Spin conditions in density-matrix bounds: ClBN, (9e, 7o)

The model geometry is linear, with these bond lengths in Å: B–N 1.31; B–Cl 1.68. H is the Coulomb Hamiltonian of 9 electrons in the 7 natural orbitals of a ²B₁ CASSCF/cc-pVTZ solution, with 10 inner orbitals (8 a₁, 1 b₁, 1 b₂) kept full. This finite model is defined by its integrals in double precision, and its lower bounds say nothing about the continuum.

Orbitals (C2v labels; main atomic weights):
1 (b₂), 2 (b₁): Cl 3pπ
3 (a₁): σ on N; N 2s 60%, N 2p 38%
4 (b₂): π(B–N); N 2p 66%, B 2p 31%
5 (b₁): π(B–N); N 2p 73%, B 2p 23%
6 (b₂): π*(B–N); B 2p 59%, N 2p 33%
7 (b₁): π*(B–N); B 2p 61%, N 2p 26%

The determinant Φ with occupations |2222100⟩ and unpaired spins up lies at −538.6386 hartree. E is H's lowest doublet eigenvalue, in millihartree (mEh) from there, and −E will be called the correlation energy. How much does each way of imposing the spin tighten the lower bound, and can the bounds order the doublet and the quartet of this H?

Energy bounds are rounded outwards (lower ones down, upper ones up). The gaps and percentages that follow come from the printed numbers.

⟨H⟩ is linear in the one- and two-electron density matrices (the moments), so its minimum under conditions that every state obeys is a lower bound, here certified in interval arithmetic. The minimizing moments are called the optimum. With annihilators a, occupations n = a†a and their total N, ⟨B†B⟩ ≥ 0 for any linear combination B of monomials aa (D), a†a† (Q) or a†a (G). For aaa (T1) or a†aa (T2), the three-electron terms cancel in ⟨B†B + BB†⟩ ≥ 0. T2′ is ⟨B†B + CC†⟩ ≥ 0, where C is of type a†aa and B adds single annihilators to it.

Full CI (140 ²B₁ functions) gives a state Ψ with the leading weights |2222100⟩ 0.956, |2220120⟩ 0.019, |2221011⟩ 0.014, |2202201⟩ 0.0038, |2202102⟩ 0.0019, |2221110⟩ 0.0014 and occupations 1.999, 1.999, 1.986, 1.945, 0.990, 0.058, 0.024. Another doublet lies only about 6.3 mEh higher, so an optimum may resemble a mixture of states more than Ψ. Ψ proves E ≤ −49.164 and is numerically exact, so a lower bound's gap to that is its own slack. The lowest quartet (⁴B₁, led by |2221110⟩ 0.988, |2201211⟩ 0.0033) is at most 230.892 and the lowest sextet (⁶A₁, led by |2211111⟩ 0.996, |1212111⟩ 0.0022) is at most 682.6.

With only ⟨X(N − 9)⟩ = 0, for X = 1 or a†a, every spin is admitted. ⟨X(S_z − 1/2)⟩ = 0 admits every S ≥ 1/2. ⟨S²⟩ = 3/4 can also be put on spin-averaged moments. One can also fix ⟨S²⟩ together with any S_z of the doublet. In the top component, S_z = 1/2, which is Ψ's and has 5 ↑ and 4 ↓ electrons, ⟨S₋S₊⟩ = 3/4 − 1/2×3/2 = 0, so ⟨XS₊⟩ = 0 as well.

Lower bounds on E, with gaps over the correlation energy (– was not run):
imposed | moments | DQG | DQG+T1 | DQG+T1+T2′ | seconds | ⟨S²⟩ at DQG
no spin | 239 | −66.42 (35%) | −56.29 (14%) | −50.017 (1.7%) | 0.07/0.1/0.7 | 0.75
S², averaged | 239 | −66.41 (35%) | −56.28 (14%) | −49.794 (1.3%) | 0.07/0.1/0.7 | 0.75
S_z = 1/2 alone | 585 | −54.33 (11%) | −51.055 (3.8%) | – | 0.2/0.4 | 0.79
S², S_z = 1/2, S₊ | 585 | −53.66 (9.1%) | −50.915 (3.6%) | −49.246 (0.17%) | 0.2/0.4/3.1 | 0.75

The top component closes 74% of the averaged DQG gap.

With S_z = 1/2 alone, the DQG optimum breaks ⟨XS₊⟩ = 0 for X = a†₅↓a₅↑.
term of XS₊ | Ψ | that optimum
a†₁↑a†₅↓a₅↑a₁↓ | 0.000 | 0.000
a†₂↑a†₅↓a₅↑a₂↓ | 0.000 | 0.000
a†₃↑a†₅↓a₅↑a₃↓ | 0.000 | 0.001
a†₄↑a†₅↓a₅↑a₄↓ | 0.000 | 0.007
n₅↓ − n₅↑n₅↓ | 0.001 | 0.015
a†₅↓a†₆↑a₆↓a₅↑ | −0.001 | −0.001
a†₅↓a†₇↑a₇↓a₅↑ | 0.000 | −0.002
sum | 0.000 | 0.020

Even in the top component, the DQG optimum violates T1, for example on orbitals 4, 5 [π(B–N)] and 6, 7 [π*(B–N)]. Take B₁ = a₇↑a₆↓a₆↑ and B₂ = a₆↓a₅↑a₄↑ (braces are anticommutators).
rounded mean of | Ψ | DQG
{B₁†, B₁} = n₆↑n₆↓n₇↑ + (1−n₆↑)(1−n₆↓)(1−n₇↑) = 1 − n₆↑ − n₆↓ − n₇↑ + n₆↑n₆↓ + n₆↑n₇↑ + n₆↓n₇↑ | 0.957 | 0.956
{B₂†, B₂} = n₄↑n₅↑n₆↓ + (1−n₄↑)(1−n₅↑)(1−n₆↓) | 0.007 | 0.000
{B₁†, B₂} = −[n₆↓ + (1−n₆↓)]a†₆↑a†₇↑a₅↑a₄↑ = −a†₆↑a†₇↑a₅↑a₄↑ | 0.072 | 0.067
In the last column B₂ has a mean square of about zero, which by Cauchy–Schwarz leaves no room for such a cross term. For B = B₁ − 9B₂, ⟨B†B + BB†⟩ = 0.956 + 81×0.000 − 18×0.067 = −0.250, against 0.228 in Ψ. Alone, this 2×2 block gives E ≥ −53.34, closing 7.1% of the gap.

There too, the DQG optimum violates T2, for example on orbitals 4, 5 [π(B–N)] and 6, 7 [π*(B–N)]. Take B₁ = a†₅↑a₆↓a₆↑ and B₂ = a†₇↑a₆↓a₄↑.
rounded mean of | Ψ | DQG
{B₁†, B₁} = (1−n₅↑)n₆↑n₆↓ + n₅↑(1−n₆↑)(1−n₆↓) = n₅↑ − n₅↑n₆↑ − n₅↑n₆↓ + n₆↑n₆↓ | 0.963 | 0.959
{B₂†, B₂} = n₄↑n₆↓(1−n₇↑) + (1−n₄↑)(1−n₆↓)n₇↑ | 0.007 | −0.002
{B₁†, B₂} = −[n₆↓ + (1−n₆↓)]a†₆↑a†₇↑a₅↑a₄↑ = −a†₆↑a†₇↑a₅↑a₄↑ | 0.072 | 0.067
The last column's −0.002 for B₂ is already impossible, and the cross term makes it worse. For B = B₁ − 9B₂, ⟨B†B + BB†⟩ = 0.959 − 81×0.002 − 18×0.067 = −0.409, against 0.234 in Ψ. Alone, this 2×2 block gives E ≥ −53.27, closing 8.7% of the gap.

With averaged moments, the DQG optimum violates T1, for example on orbitals 3 [σ on N], 4 [π(B–N)] and 6 [π*(B–N)]. For B = a₆↑a₄↑a₃↓, {B†, B} = n₃↓n₄↑n₆↑ + (1−n₃↓)(1−n₄↑)(1−n₆↑) = 1 − n₃↓ − n₄↑ − n₆↑ + n₃↓n₄↑ + n₃↓n₆↑ + n₄↑n₆↑ has the mean 0.001 in the averaged Ψ, but −0.009 in that optimum.

The quartet is bounded with averaged moments and ⟨S²⟩ = 15/4. With the top component's bounds and the two trial energies, that encloses its height above the doublet.
conditions | quartet ≥ | at least | at most
DQG | 197.8 | 197.8 − (−49.164) = 246.964 | 230.892 − (−53.66) = 284.552
DQG+T1 | 215.08 | 215.08 − (−49.164) = 264.244 | 230.892 − (−50.915) = 281.807
DQG+T1+T2′ | 215.50 | 215.50 − (−49.164) = 264.664 | 230.892 − (−49.246) = 280.138
DQG proves that the doublet is the lower of the two in these orbitals, and the last rung pins the splitting to a width of 15.474, or 5.5% of the trial energies' difference.